Effective mass along ∇z from the ground state's density, in a tetragonal lattice with space group P4₂/mnm

In the infinite continuum, H = −∇² + (∇²√ρ)/√ρ has ground state √ρ, where

ρ = 1 − 0.15 C₁ + 0.5 C₂
C₁ = cos x cos z + cos y cos z
C₂ = sin 2x sin y + sin x sin 2y

The coordinates are the phases of the reciprocal basis vectors, in which ∇² = ∂x² + ∂y² + 1.5∂z². For small k along ∇z the lowest band is φ|k|². Bound φ = m/m*, which is also a mean-field condensate's superfluid fraction at this density.

Bounds are rounded outwards (lower ones down, upper ones up). Percentages come from the printed numbers.

For periodic u, the state √ρ exp(iκ(z + u)) has energy κ²J, where J = ⟨ρ|∇(z + u)|²⟩ is a mean over the cell. The best u is exact to order κ², so φ = min J/1.5. Subdividing the cell proves 0.05 ≤ ρ ≤ 1.95, so φ ≥ 0.05. By Cauchy–Schwarz, any conserved current also gives a lower bound. A uniform one gives φ ≥ 1/⟨1/ρ⟩ ≥ 0.78, and straight streamlines (Leggett) the mean of each line's harmonic mean, φ ≥ 0.98. At fixed z, ρ averages to 1, so no u(z) improves on φ ≤ 1.

Any u has a residual r = ∇·ρ∇(z + u), and correcting it would lower J by exactly ⟨r (−∇·ρ∇)⁻¹ r⟩. Replacing ρ there by its extremes puts the minimum between J − R/0.05 and J − R/1.95, where R = ⟨r (−∇²)⁻¹ r⟩. These seven waves are needed, with −∇²f = tf:

wave | t | mean square
f₁ = cos x sin z + cos y sin z | 2.5 | 1/2
f₂ = sin x sin y sin z | 3.5 | 1/8
f₃ = sin 2z | 6 | 1/2
f₄ = cos x cos y sin 2z | 8 | 1/8
f₅ = sin 2x sin 2y sin z | 9.5 | 1/8
f₆ = cos 2x sin 2z + cos 2y sin 2z | 10 | 1/2
f₇ = sin 3x sin y sin z + sin x sin 3y sin z | 11.5 | 1/4

∇z·∇C₁ = −1.5 f₁ and ∇z·∇C₂ = 0. So u = 0 has r = 0.225 f₁ and R = 0.225²×(1/2)/2.5 ≈ 0.010125, giving 0.8650 ≤ φ ≤ 0.9966, which gains nothing from below. Next vary u in f₁.

−∇·(C₁∇f₁) = (3/2) f₃ + 4 f₄ + (5/4) f₆
−∇·(C₂∇f₁) = (1/2) f₂ + (7/2) f₅ + (9/4) f₇

With coefficient c₁, J = 1.5 − 0.225 c₁ + 1.25 c₁². Near its minimum, u = 0.09 f₁ has J ≈ 1.48988 and
r = −0.0225 f₂ + 0.02025 f₃ + 0.054 f₄ − 0.1575 f₅ + 0.016875 f₆ − 0.10125 f₇.
Then R ≈ 0.000661 (its largest parts being 49% from f₅, 34% from f₇ and 6.9% from f₄), so 0.9844 ≤ φ ≤ 0.9931. The best u has the symmetry of ∇z·∇ρ, and all such waves up to a cutoff give:

symmetrized waves in u | J/1.5 ≤ | φ ≥ | φ ≤ | width/(1 − φ) | time
1 with t ≤ 2.5 | 0.9933 | 0.9844 | 0.9931 | 119% | 0.8 ms
3 with t ≤ 6 | 0.9933 | 0.9849 | 0.9931 | 112% | 0.8 ms
7 with t ≤ 10 | 0.9930 | 0.9889 | 0.9929 | 55% | 0.9 ms
17 with t ≤ 18.5 | 0.99274 | 0.99186 | 0.99272 | 12% | 0.9 ms
38 with t ≤ 31 | 0.99269 | 0.99246 | 0.99268 | 3.0% | 1 ms
84 with t ≤ 53.5 | 0.992668 | 0.992617 | 0.992666 | 0.67% | 2 ms
185 with t ≤ 90 | 0.992664 | 0.992651 | 0.992663 | 0.16% | 2 ms
408 with t ≤ 153.5 | 0.9926621 | 0.9926605 | 0.9926621 | 0.022% | 7 ms
577 with t ≤ 193.5 | 0.99266198 | 0.99266135 | 0.99266196 | 0.0083% | 14 ms

So 1.00739228 ≤ m*/m ≤ 1.00739291. Second order in ρ − 1 gives 1 − 0.010125/1.5, which is provably too high, by about 8.0% of 1 − φ. Along ∇x, φ lies in [0.92676, 0.92699], so that direction is heavier.

Changing the modulation gives:

ρ | second order | certified φ
1 − 0.075 C₁ + 0.25 C₂ | 0.99831 | [0.99828, 0.99829]
1 + 0.5 C₂ | 1 | 1
1 − 0.15 C₁ | 0.99325 | [0.99318, 0.99319]